Closed-walk bounds for the Γ-matrix Kitaev model on the simplex-decorated diamond lattice, K = (1, 1)

Spins 3/2, each with five anticommuting Hermitian matrices Γ that square to 1, sit on the infinite diamond lattice with every site replaced by a fully connected group of sites, one for each of its bonds. Its 3D cell has eight sites (A1 to A8), and A4(1,0,0) is A4 shifted by (1,0,0) cells. Each cell's 16 bonds form two symmetry classes:
class 1, K₁ = 1: A1–A2, A1–A6, A1–A8, A2–A6, A2–A8, A3–A4, A3–A5, A3–A7, A4–A5, A4–A7, A5–A7, A6–A8 (making tetrahedra)
class 2, K₂ = 1: A1–A3, A2–A4(1,0,0), A5–A8(0,0,1), A6–A7(0,1,0) (making dimers)
A site uses a different Γ for each of its bonds in H = Σ K ΓᵢΓⱼ. Bound the ground-state energy per site, e, without assuming a flux sector.

Bounds are rounded outwards (lower ones down, upper ones up), and any percentage after “over” down. Gaps come from the printed bounds.

Kitaev's mapping turns H into free Majorana fermions with conserved bond signs uᵢⱼ = −uⱼᵢ = ±1. For the best signs, e = −⟨|ε|⟩/2, averaged over the eigenvalues ε of Mᵢⱼ = iKuᵢⱼ. Row sums show |ε| ≤ 4. The moments μₙ = ⟨εⁿ⟩ count closed walks, and odd loops cancel against their reverses. Let w₁ be the mean product of iu around these loops, from −1 (π flux) to 1:
w₁: A1–A2–A6–A8, six squares a cell
With ΣK² = 4 at A1,
  μ₂ = 4
  μ₄ = 28 + 6w₁
  μ₆ = 226 + 90w₁
  μ₈ = 1954 + 1068w₁

Cauchy–Schwarz gives e ≥ −√μ₂/2 ≥ −1.0000. An even polynomial that touches t = |ε| from above at 3/2 and 5/2 uses more:
  17775 + 15244t² − 1328t⁴ + 64t⁶ − 30720t = (2t − 3)²(2t − 5)²(79 + 32t + 4t²) ≥ 0.
Averaging gives 30720⟨|ε|⟩ ≤ 56031 − 2208w₁, which is at most 58239, at w₁ = −1. So e ≥ −19413/20480 > −0.9480.

For a trial sector, take u = 1 along each bond as listed, but −1 on A1–A8, A3–A5, A6–A8 and A2–A4(1,0,0), repeated in every cell. Then w₁ = −1, and this sector has μ₄ = 22 and μ₆ = 136. Hölder's inequality gives e ≤ −√(μ₂³/μ₄)/2 ≤ −0.8528, and polynomials under |ε| of degree 8, 12, 16 and 32 give −0.9162, −0.9338, −0.9384 and −0.9401. An uncertified band sum is −0.9401.

Any even polynomial above |ε| on [0, 4] bounds e from below once every loop is given its worst flux. A linear program picks one of each degree, and Sturm's theorem checks it. An entry keeps the bound of an earlier polynomial, of the same or a lower degree, where that is higher. The last two columns describe the uncertified optimum, and like the gap they use the loop relations.
degree | loop types | e ≥ | with loop relations | relative gap to −0.9401 | touches at t | w₁
2 | 0 | −1.0000 | −1.0000 | 6.4% | 2.0 | –
4 | 1 | −0.9780 | −0.9780 | 4.0% | 1.9, 4.0 | −1
6 | 1 | −0.9462 | −0.9462 | 0.65% | 1.2, 2.5 | −1
8 | 1 | −0.9447 | −0.9447 | 0.49% | 1.2, 2.5, 4.0 | −1
10 | 3 | −0.9410 | −0.9410 | 0.096% | 1.0, 2.0, 2.6 | −1
12 | 4 | −0.9408 | −0.9408 | 0.074% | 1.0, 2.0, 2.6, 4.0 | −1
14 | 18 | −0.9408 | −0.9404 | 0.032% | 0.9, 1.7, 2.3, 2.7 | −1
16 | 107 | −0.9408 | −0.9403 | 0.021% | 0.9, 1.6, 2.2, 2.7, 4.0 | −1
The 2024 loop relations at degree 16 are among the linear inequalities that follow when two loops' signs fix that of a third.

The best lower bound is the table's entry for degree 16 with loop relations, from a separate polynomial that isn't printed. So −0.9403 ≤ e ≤ −0.9401. At degree 16 with the loop relations, w₁ ≥ −0.99 would force e ≥ −0.9398, so over 99% of those squares have π flux.